A ladder of bounds on the lowest ¹Σ⁺, ³Σ⁺ and ³Π levels of BeLiHe⁷⁺ (line, R = 1.5 bohr)

Two electrons move in the continuum around fixed nuclei: Be, Li and He lie on a line in that order, with spacing R, where R = 1.5. In atomic units Ĥ = h₁ + h₂ + 1/r₁₂, with h = −∇²/2 − 4/r_Be − 3/r_Li − 2/r_He. Energies omit the nuclear repulsion, 6/1.5 + 12/1.5 + 8/3 ≈ 14.667. The point group is C∞v, of whose rotations about the z axis only multiples of 45° are used to sort the states. In each of the sectors ¹Σ⁺ (totally symmetric), ³Σ⁺ and ³Π (transforming like x), the levels are E₀ ≤ E₁ ≤ …, with each multiplet counted once. Enclose E₀.

Bounds are rounded outwards (lower ones and ρ down, upper ones up). Percentage gaps come from the printed numbers.

The simplest bound unites the centres. With the hydrogen-like g_A = −∇²/2 − 9/r_A, h = (4/9)g_Be + (1/3)g_Li + (2/9)g_He, so dropping the repulsion and filling each g's shells gives at least −81 for singlets (1s²) and −50.625 for triplets (1s 2s). The states of h below −2.53 are counted by the eigenvalues above 1 of its Birman–Schwinger kernel. Expanding that in 1518 Sturmians, with a bound on the rest, shows that eigenvalue number 18 is at most 0.992, so there are only 17: 7×σ + 4×π + δ. Gaussian orbitals |i⟩ approximate those, and 5×σ + 2×π more allow for correlation. Bounds on their residuals prove h ≥ Σ eᵢ|i⟩⟨i| − 2.53(1 − P), where P projects on all 26. These are the main ones used below, with their radius about the centre of charge, their mean inverse distance from each kind of centre (which shows where they sit) and their e:

orbital | √⟨r²⟩ | ⟨1/r_Be⟩ | ⟨1/r_Li⟩ | ⟨1/r_He⟩ | e
1σ | 1.21 | 3.96 | 0.69 | 0.34 | −10.730
2σ | 0.661 | 0.74 | 3.00 | 0.66 | −8.492
3σ | 1.70 | 0.48 | 0.85 | 1.83 | −5.432
1π | 1.33 | 0.90 | 0.86 | 0.44 | −4.738
4σ | 1.3 | 1.08 | 1.18 | 0.69 | −4.566
5σ | 2.0 | 1.02 | 0.54 | 0.37 | −3.959
2π | 1.6 | 0.77 | 0.79 | 0.55 | −3.815
3π | 2.2 | 0.50 | 0.62 | 0.61 | −2.832
4π | 2.4 | 0.53 | 0.49 | 0.40 | −2.583

¹Σ⁺ has 12·13/2 (σ⊗σ) + 6·7/2 (π⊗π) + 1·2/2 (δ⊗δ) = 100 configurations. ³Σ⁺ has 12·11/2 (σ⊗σ) + 6·5/2 (π⊗π) = 81 configurations. ³Π has 12·6 (σ⊗π) + 6·1 (π⊗δ) = 78 configurations. Without repulsion a configuration has its bare energy, the sum of its e. A state with an electron outside P is only known to lie above −10.730 − 2.53 = −13.260, a ceiling on every bound from these orbitals. Bazley's projection restores part of the repulsion: by Cauchy–Schwarz, 1/r₁₂ is at least the operator that is (Q r₁₂ Q)⁻¹ on a set Q of configurations and 0 elsewhere, so that replacement lowers every level.

Alone in Q, a configuration is lifted by 1/⟨r₁₂⟩, which is less than its true ⟨1/r₁₂⟩, while the others stay at their bare energies. The lowest few are:

sector | configuration | bare | ⟨r₁₂⟩ | bare + 1/⟨r₁₂⟩ | ⟨1/r₁₂⟩
¹Σ⁺ | (1σ)² | −10.730 − 10.730 = −21.460 | 0.5606 | −19.68 | 2.47
¹Σ⁺ | 1σ 2σ | −10.730 − 8.492 = −19.222 | 1.520 | −18.56 | 0.774
¹Σ⁺ | (2σ)² | −8.492 − 8.492 = −16.984 | 0.7431 | −15.64 | 1.87
¹Σ⁺ | 1σ 3σ | −10.730 − 5.432 = −16.162 | 2.595 | −15.78 | 0.491
³Σ⁺ | 1σ 2σ | −10.730 − 8.492 = −19.222 | 1.561 | −18.58 | 0.692
³Σ⁺ | 1σ 3σ | −10.730 − 5.432 = −16.162 | 2.607 | −15.78 | 0.454
³Σ⁺ | 1σ 4σ | −10.730 − 4.566 = −15.296 | 1.521 | −14.64 | 0.862
³Σ⁺ | 1σ 5σ | −10.730 − 3.959 = −14.689 | 1.466 | −14.01 | 0.841
³Π | 1σ 1π | −10.730 − 4.738 = −15.468 | 1.428 | −14.77 | 0.840
³Π | 1σ 2π | −10.730 − 3.815 = −14.545 | 1.835 | −14.00 | 0.706
³Π | 1σ 3π | −10.730 − 2.832 = −13.562 | 2.584 | −13.18 | 0.493
³Π | 1σ 4π | −10.730 − 2.583 = −13.313 | 2.450 | −12.90 | 0.503

With Q made of all configurations of the lowest orbitals (9.8 s in all), each sector's first two levels are bounded as follows:

orbitals | size of Q in ¹Σ⁺ | E₀ ≥ | E₁ ≥ | size of Q in ³Σ⁺ | E₀ ≥ | E₁ ≥ | size of Q in ³Π | E₀ ≥ | E₁ ≥
1 | 1 | −19.677 | −19.222 | 0 | −19.222 | −16.162 | 0 | −15.468 | −14.545
2 | 3 | −19.662 | −18.525 | 1 | −18.582 | −16.162 | 0 | −15.468 | −14.545
3 | 6 | −19.660 | −18.513 | 3 | −18.574 | −15.772 | 0 | −15.468 | −14.545
5 | 7 | −19.657 | −18.513 | 3 | −18.574 | −15.772 | 3 | −14.768 | −14.545
7 | 16 | −19.609 | −18.492 | 10 | −18.559 | −15.753 | 5 | −14.764 | −14.545
12 | 25 | −19.594 | −18.483 | 16 | −18.556 | −15.750 | 14 | −14.749 | −13.933
17 | 39 | −19.591 | −18.482 | 27 | −18.555 | −15.748 | 32 | −14.736 | −13.909
21 | 61 | −19.529 | −18.469 | 46 | −18.547 | −15.745 | 50 | −14.729 | −13.886
26 | 100 | −19.416 | −18.443 | 81 | −18.543 | −15.743 | 78 | −14.715 | −13.873

For a normalized ψ of K symmetrized correlated Gaussians, λ = ⟨Ĥ⟩ is an upper bound and r = (Ĥ − λ)ψ is the residual. If λ < ρ ≤ E₁, then (Ĥ − E₀)(Ĥ − ρ) ≥ 0, which gives Temple's E₀ ≥ λ − ‖r‖²/(ρ − λ). Even with half its kinetic energy, h is certified to stay above −23. So with T the electrons' kinetic energy and any s > 0, Ĥ + c ≥ (T + s)/2 for c = 46 + s/2. Dividing the product by Ĥ + c discounts the residual's short wavelengths, and gives the weighted bound E₀ ≥ λ − μ(ρ + c)/(ρ − λ) for a certified μ ≥ 2⟨r|(T + s)⁻¹|r⟩. Both norms are rounded up far enough to cover the rounding of λ.

¹Σ⁺ has ρ = −18.443, s = 10 and c = 51:

K | λ | ‖r‖² | μ | Temple's bound | weighted bound | seconds
4 | −18.978 | 75.7 | 0.200 | −160.5 | −31.149 | 0.1
8 | −19.102 | 56.9 | 0.131 | −105.5 | −25.574 | 0.2
16 | −19.158 | 36.1 | 0.0313 | −69.7 | −20.584 | 0.4
32 | −19.171 | 15.9 | 0.00424 | −41.1 | −19.361 | 1
64 | −19.1734 | 6.37 | 0.000484 | −27.90 | −19.1950 | 2.1
128 | −19.17358 | 2.41 | 3.79×10⁻⁵ | −22.48 | −19.17527 | 7.3
256 | −19.173593 | 1.13 | 4.22×10⁻⁶ | −20.73 | −19.173782 | 24

In the last row ρ − λ = 0.730593, so the weighted bound subtracts 4.22×10⁻⁶·32.557/0.730593 ≤ 0.000189.

³Σ⁺ has ρ = −15.743, s = 10 and c = 51:

K | λ | ‖r‖² | μ | Temple's bound | weighted bound | seconds
4 | −18.261 | 75.6 | 0.408 | −48.3 | −23.974 | 0.09
8 | −18.441 | 46.3 | 0.0863 | −35.7 | −19.569 | 0.2
16 | −18.484 | 27.0 | 0.0206 | −28.34 | −18.749 | 0.4
32 | −18.4923 | 11.2 | 0.00323 | −22.57 | −18.5338 | 0.8
64 | −18.49380 | 4.77 | 0.000372 | −20.23 | −18.49857 | 2.2
128 | −18.493939 | 2.50 | 3.84×10⁻⁵ | −19.403 | −18.494432 | 6.4
256 | −18.4939531 | 0.887 | 3.04×10⁻⁶ | −18.817 | −18.4939921 | 27

In the last row ρ − λ = 2.7509531, so the weighted bound subtracts 3.04×10⁻⁶·35.257/2.7509531 ≤ 0.0000390.

³Π has ρ = −13.873, s = 10 and c = 51 (its Gaussians also reach ³Φ, which Bazley's bound puts above −13.260):

K | λ | ‖r‖² | μ | Temple's bound | weighted bound | seconds
4 | −14.488 | 52.0 | 0.190 | −99.1 | −25.959 | 0.1
8 | −14.612 | 33.7 | 0.0726 | −60.3 | −18.260 | 0.2
16 | −14.655 | 22.7 | 0.0249 | −43.7 | −15.838 | 0.6
32 | −14.667 | 11.6 | 0.00465 | −29.3 | −14.885 | 1.5
64 | −14.6690 | 4.43 | 0.000729 | −20.24 | −14.7031 | 4.2
128 | −14.66932 | 1.97 | 0.000140 | −17.15 | −14.67585 | 13
256 | −14.66937 | 1.36 | 3.54×10⁻⁵ | −16.38 | −14.67103 | 49

In the last row ρ − λ = 0.79637, so the weighted bound subtracts 3.54×10⁻⁵·37.127/0.79637 ≤ 0.00166.

Here are the lower bounds together. In brackets is each one's gap to the best upper bound, relative to the ionization energy (the ion's ground energy, from a separate trial function, less this level's upper bound: −10.698 + 19.173 = 8.475 for ¹Σ⁺, −10.698 + 18.493 = 7.795 for ³Σ⁺, −10.698 + 14.669 = 3.971 for ³Π).

method | ¹Σ⁺ | ³Σ⁺ | ³Π
united centres | −81 (730%) | −50.625 (412%) | −50.625 (905%)
bare | −21.460 (27%) | −19.222 (9.3%) | −15.468 (20%)
Bazley, one configuration | −19.677 (5.9%) | −18.582 (1.1%) | −14.768 (2.5%)
Bazley, 26 orbitals | −19.416 (2.9%) | −18.543 (0.63%) | −14.715 (1.1%)
Temple | −20.73 (18%) | −18.817 (4.1%) | −16.38 (43%)
weighted | −19.173782 (0.0022%) | −18.4939921 (0.00050%) | −14.67103 (0.042%)
E₀ ∈ | [−19.173782, −19.173593] | [−18.4939921, −18.4939531] | [−14.67103, −14.66937]

³Σ⁺ − ¹Σ⁺ is in [0.6796009, 0.6798289], and the first row whose bound on ³Σ⁺ proves that order is "Bazley, one configuration". ³Π − ¹Σ⁺ is in [4.502563, 4.504412], and the first row whose bound on ³Π proves that order is "bare". Adding at least 14.666 for the centres puts ¹Σ⁺ above −4.508, at least 9.089 above separated ground-state Be²⁺ + Li³⁺ + He²⁺ (at most −(4 − 5/16)² ≤ −13.597, by a screened 1s² trial function). Adding at least 14.666 for the centres puts ³Σ⁺ above −3.828, at least 8.672 above separated ground-state Be³⁺ + Li²⁺ + He²⁺ (−8 − 9/2 = −12.5). The lowest triplet is ³Σ⁺, as the same methods give ³Π ≥ −14.67103 and at least −13.260 in every other sector. The last trial functions have these means, which are not bounds (Σ runs over the electrons, and equivalent centres are averaged):

state | kinetic energy | r₁₂ | 1/r₁₂ | Σ1/r_Be | Σ1/r_Li | Σ1/r_He
¹Σ⁺ | 12.800 | 0.791 | 1.881 | 6.763 | 1.780 | 0.732
³Σ⁺ | 12.650 | 1.59 | 0.676 | 4.682 | 3.691 | 1.009
³Π | 9.793 | 1.68 | 0.698 | 4.666 | 1.606 | 0.840